Two bosons and an impurity in a one-dimensional trap

Two identical bosons A of mass 3 and an atom B of mass 1 move on a continuous line, each in a harmonic trap with ħ = ω = 1. Pairs repel by gδ(x − x′), with g(AA) = 1 and g(AB) = 5. E is the third level of even parity of the internal motion, without the centre of mass's ½.

Bounds are rounded outwards (lower ones down, upper ones up). Gaps come from the printed numbers.

In mass-scaled coordinates this is a plane oscillator, where a pair of reduced mass μ makes a δ line of strength γ = g√μ: 1√(3/2) = 1.2247 for AA and 5√(3/4) = 4.3301 for AB. Each ordering fills a wedge of angle φ, with cos²φ = (3/2) × (3/4)/3² = 1/8 (69.295°) for AAB and cos²φ = (3/4) × (3/4)/1² = 9/16 (41.410°) for ABA. Free levels are 1, 3, 3, 5, 5, 5, 7, 7, …, and hard cores on all three pairs give 3 + 180°/69.295° in AAB, so 3 ≤ E ≤ 5.598.

In the free states with (2, 0) and (0, 2) quanta along and across AA, √π V = 1.2247 × [[1, 0], [0, 1/2]] + 2 × 4.3301 × [[51/128, 21/128], [21/128, 99/128]] ≈ [[4.675, 1.421], [1.421, 7.310]], with eigenvalues 4.055 and 7.930, so first order estimates 3 + 7.930/√π = 7.474, beyond even the hard-core value.

Weinstein weakens each line by letting it act on only n Hermite modes. With G their free resolvent, each negative eigenvalue of 1/γ + G(ε) is a level lifted above ε. Take ε = 4.14 and the mode exp(−x²/2), which leaves 3.64 for the motion across. On one line G = Γ(−1.57)/2Γ(−1.07) = 0.0825. Between lines √π G = Σⱼ C(2j, j) 4⁻ʲ cos²ʲφ/(2j + 1 − ε):
AA and AB: −1/3.14 − (1/16)/1.14 + (3/512)/0.86 + (5/8192)/2.86 + 6.68×10⁻⁵/4.86 + …, so the whole series gives G = −0.2066
AB and the other AB: −1/3.14 − (9/32)/1.14 + (243/2048)/0.86 + 0.0556/2.86 + 0.0274/4.86 + …, so G = −0.2249.
On AA and the normalized sum of the AB modes (whose coupling to AA gains √2), 1/γ + G = [[0.8165 + 0.0825, −0.2922], [−0.2922, 0.2309 + 0.0825 − 0.2249]], with eigenvalues −0.0059 and 0.993. Of three free levels under 4.14, two can stay, so E ≥ 4.14. At 4.19, [[0.929, −0.286], [−0.286, 0.132]] lifts zero of three, too few.

Rayleigh–Ritz with polynomials in each wedge's polar coordinates gives upper bounds. Gaps are relative to the shift from 3, about 1.59.
n | trial functions | lower | upper | gap | time
1 | hard cores | 4.14 | 5.60 | 92% | 40 ms
2 | 15 | 4.46 | 5.06 | 38% | 50 ms
4 | 45 | 4.5758 | 4.5852 | 0.59% | 60 ms
8 | 91 | 4.5833 | 4.5852 | 0.12% | 80 ms
16 | 191 | 4.58463 | 4.58511 | 0.030% | 0.15 s
32 | 305 | 4.58496 | 4.58511 | 0.0094% | 0.35 s
So 4.58496 ≤ E ≤ 4.58511. Eight modes give 4.401 without AA (whose trial ⟨V⟩ is 0.202) and 3.447 without AB (whose trial ⟨V⟩ is 0.367).

The same methods enclose the other low levels of this symmetry.
level | free | bounds (lower at n = 8) | all cores hard
lowest | 1 | [2.6632, 2.6646] | 1 + 180°/69.295° ≈ 3.598 in AAB
second | 3 | [4.5159, 4.5182] | 1 + 180°/41.410° ≈ 5.347 in ABA
fourth | 5 | [5.326756, 5.326793] | 1 + 360°/69.295° ≈ 6.195 in AAB
fifth | 5 | [6.4124, 6.4169] | 3 + 180°/41.410° ≈ 7.347 in ABA
sixth | 5 | [6.5088, 6.5129] | 5 + 180°/69.295° ≈ 7.598 in AAB

Scaling all couplings:
g(AA), g(AB) | lower at n = 16 | upper
0.1, 0.5 | 3.389389 | 3.389426
0.5, 2.5 | 4.18833 | 4.18893
2, 10 | 4.949317 | 4.949391
10, 50 | 5.42488 | 5.42510